Boundary terms in a cluster bound for the periodic Anderson model on the two-leg ladder at n = 9/8

Spin-½ electrons move on an infinite one-dimensional lattice with sites A and B in each cell. Each site i also has a second orbital, labelled i′. Each cell's bonds, with the far end's cell offset in brackets, are of two types:
  α (legs): A–A(1), B–B(1), with t = 1
  β (rungs): A–B, with t = 0.7
Each site has three bonds.

  H = −Σ_bonds t T_ij + Σ_sites [U₂ d_i′ + ε′ n_i′ − v T_ii′],

with T_ij = Σ_σ (c†_iσ c_jσ + h.c.), n_i = n_i↑ + n_i↓ and d_i = n_i↑ n_i↓. Here U₂ = 8, ε′ = −4 and v = 1.5. There are n = 9/8 electrons per site, or 9/4 per cell, and e is the ground-state energy per site.

Take the cluster A0 B0 A1, with sites numbered 1 to 3 in that order. Sites are named by position, so B1 is site B of cell 1. Which equalities between the means of equivalent operators raise its lower bound on e most, starting from equal weights?

Bounds are rounded outwards (lower ones down, upper ones up). Gaps and percentages come from the printed numbers.

Averaging a ground state over the lattice's symmetries keeps its energy and gives equivalent terms equal means. All sites are equivalent. So if a cluster operator h has the same total coefficient, for each type of term, as one cell of H − μ Σ (n_i + n_i′), then 2e − 2.25μ = ⟨h⟩, which is at least the lowest level λ of h over all sectors of particle number and Sᶻ. Each bound has its own best μ, and a cluster's means refer to a mixture of the lowest states of h with the right density. The cluster has the bonds α 13, β 12. Equal weights give
  h = −(T_11′ + T_22′ + T_33′) − 2 T_13 − 0.7 T_12 + (16/3)(d_1′ + d_2′ + d_3′) − (8/3)(n_1′ + n_2′ + n_3′) − μ[(2/3)(n_1 + n_1′ + n_2 + n_2′ + n_3 + n_3′)],
and e ≥ −5.2214 at μ ≈ −3.34. The largest sector has 400 states. Some of the means that should agree are (uncertified)
  n_1′ 0.687, n_2′ 0.889, n_3′ 0.697;
  T_11′ 0.941, T_22′ 0.617, T_33′ 0.895;
  n_1 0.504, n_2 0.135, n_3 0.463.

Upper bounds come from trial states. Uncorrelated sites, filled at random so as to minimize just the on-site terms, have energy about −4.6382. A Hartree–Fock state (local spins up to 0.43 per orbital, a net spin of 0.44 per site) gives e ≤ −4.9101. Matrix-product states of bond dimension 16, 40 and 100 give e ≤ −4.9130, −4.9260 and −4.9298, the last with Sᶻ = 1/2 per cell. A gap is the distance from a lower bound to −4.9298, relative to the energy −4.6382 + 4.9298 = 0.2916 gained over the uncorrelated sites.

If operators F and G are equivalent in the lattice, a multiple of F − G may be added to h, and the best one forces ⟨F⟩ = ⟨G⟩. We write S_i for the spin at i, X_ij = Σ_σ (c†_iσ c_jσ + h.c.) n_i,−σ, Y_ij = Σ_σ (c†_iσ c_jσ + h.c.)(n_i,−σ − n_j,−σ)² and S_ij = ½ c†_i σ c_j + h.c. (σ being the Pauli matrices). For the five types of operator whose means disagree most, among simple ones on up to three orbitals, imposing just the most violated relation gives
  n_2′ T_11′ − n_1′ T_22′, with mean 0.412: e ≥ −5.1852;
  n_1 − n_2, with mean 0.369: e ≥ −5.1185;
  n_2′ T_33′ − n_3′ T_22′, with mean 0.364: e ≥ −5.1926;
  n_1 n_2′ − n_1′ n_2, with mean 0.357: e ≥ −5.1315;
  Y_11′ − Y_22′, with mean 0.349: e ≥ −5.1682.
Each step below makes such trials and keeps the best, reoptimizing all coefficients. An arrow is a translation, and ~ another symmetry.
step | F | G | their sites | ⟨F⟩, ⟨G⟩ before | both after | lower bound | its rise as a share of the starting gap
1 | n_1 | n_2 | A0 ~ B0 | 0.504, 0.135 | 0.307 | −5.1185 | 35%
2 | n_3 | n_2 | A1 ~ B0 | 0.402, 0.307 | 0.335 | −5.1116 | 2.4%
3 | T_22′ | T_11′ | B0 ~ A0 | 0.885, 0.786 | 0.832 | −5.1050 | 2.3%
4 | n_2′ T_1′2 | n_1′ T_12′ | B0 A0 ~ A0 B0 | 0.306, 0.154 | 0.212 | −5.0991 | 2.0%
5 | T_1′3 | T_13′ | A0 A1 ~ A0 A1 | 0.597, 0.486 | 0.538 | −5.0964 | 0.9%
6 | X_1′2 | X_2′1 | A0 B0 ~ B0 A0 | 0.078, 0.038 | 0.056 | −5.0930 | 1.2%
7 | n_2′ | n_3′ | B0 ~ A1 | 0.856, 0.778 | 0.826 | −5.0860 | 2.4%
8 | X_3′3 | X_2′2 | A1 ~ B0 | 0.100, 0.053 | 0.074 | −5.0813 | 1.6%
9 | S_3′·S_2′3 | S_2′·S_23′ | A1 B0 ~ B0 A1 | 0.027, −0.015 | −0.006 | −5.0791 | 0.8%
10 | n_3′ | n_1′ | A1 → A0 | 0.822, 0.791 | 0.808 | −5.0772 | 0.7%
11 | S_1·S_2′ | S_1′·S_2 | A0 B0 ~ A0 B0 | −0.022, −0.055 | −0.023 | −5.0756 | 0.5%
12 | X_1′3 | X_3′1 | A0 A1 ~ A1 A0 | 0.096, 0.068 | 0.079 | −5.0731 | 0.9%

At step 7 the largest mismatch, 0.079 between n_2′ T_23′ and n_3′ T_2′3, would have gained 0.0011, against 0.0070 for the one kept. Steps 4, 5, 6, 8, 9, 11 and 12 bring in operators that h did not contain. Rounded to three decimals, the final certificate, at μ = −3.061, adds to h
  1.701(n_1 − n_2) − 0.077(n_3 − n_2) + 0.874(T_22′ − T_11′) + 0.038(n_2′ T_1′2 − n_1′ T_12′) + 0.108(T_1′3 − T_13′) + 0.449(X_1′2 − X_2′1) + 0.678(n_2′ − n_3′) + 0.462(X_3′3 − X_2′2) + 0.06(S_3′·S_2′3 − S_2′·S_23′) + 0.451(n_3′ − n_1′) + 0.281(S_1·S_2′ − S_1′·S_2) + 0.357(X_1′3 − X_3′1).
With 0, 1, 2, … electrons the lowest levels are about 0.00, −1.91, −3.251, −3.259, −3.259, −2.98, −2.39, −0.94, 1.60, 6.20, 11.44, 17.77, 24.49. The proved minimum gives e ≥ [−3.2591 − 3.061 × 2.25]/2 ≥ −5.0732. A separate certificate, not shown, has less rounded coefficients, and its own minimum over all particle numbers gives −5.0731.

Optimizing the weights of H's terms imposes 8 relations and gives −5.0880. Whole families (on any orbitals, primed or not), with P_ij = c†_i↑ c†_i↓ c_j↓ c_j↑ + h.c. and R_kij = c†_k↑ c†_k↓ (c_i↓ c_j↑ + c_j↓ c_i↑) + h.c., add to that:
family | more relations | lower bound | share of that gap closed
+ S_k·S_ij | 18 | −5.0690 | 12%
+ S_i·S_j | 5 | −5.0724 | 10%
+ X_ij | 16 | −5.0731 | 9.4%
+ n_k T_ij | 18 | −5.0742 | 8.7%
+ n_k S_i·S_j | 18 | −5.0751 | 8.2%
+ R_kij | 18 | −5.0779 | 6.4%
+ T_ij | 3 | −5.0819 | 3.9%
+ Y_ij | 5 | −5.0820 | 3.8%
+ n_i n_j | 5 | −5.0847 | 2.1%
+ d_k T_ij | 18 | −5.0858 | 1.4%
+ n_k n_i n_j | 6 | −5.0861 | 1.2%
+ d_k S_i·S_j | 18 | −5.0867 | 0.8%
+ n_i d_j | 16 | −5.0867 | 0.8%
+ P_ij | 5 | −5.0872 | 0.5%
+ d_i | 2 | −5.0875 | 0.3%
+ the families on up to two orbitals together | 62 | −5.0670 | 13%
The first eight families' largest mismatches at the optimized weights are S_2′·S_12 −0.061 against S_1′·S_12 −0.158; S_1·S_2′ −0.017 against S_1′·S_2 −0.078; X_11′ 0.157 against X_22′ 0.112; n_2′ T_1′2 0.286 against n_1′ T_12′ 0.192; n_1′ S_1·S_2′ −0.011 against n_2′ S_1′·S_2 −0.052; R_11′2 0.152 against R_212′ 0.107; T_1′2 0.372 against T_12′ 0.238; Y_11′ 0.236 against Y_22′ 0.175.
The family d_i d_j, with five relations, gains next to nothing alone and has no row. The last row took 4 s from a warm start, and the twelve chosen relations reach 96% of its gain over their starting point.

The gap 0.1372 of the best bound splits among the terms of H by the difference of their uncertified means:
term | coefficient per site | mean in the bound | in the best trial state | part of the gap
d_i′ | 8 | 0.0066 | 0.0062 | −0.003
n_i′ | −4 | 0.8094 | 0.8811 | −0.287
T_ii′ | −1.5 | 0.7900 | 0.7093 | 0.121
T_ij on α bonds | −1 | 0.5524 | 0.2906 | 0.262
T_ij on β bonds | −0.35 | 0.4135 | 0.2877 | 0.044

Result: −5.0670 ≤ e ≤ −4.9298, a gap of 47%. The lower bound comes from adding the families on up to two orbitals together, by a separate certificate that is not shown. The best mean-field energy found, −4.9101, is too high by 0.0197 to 0.1569.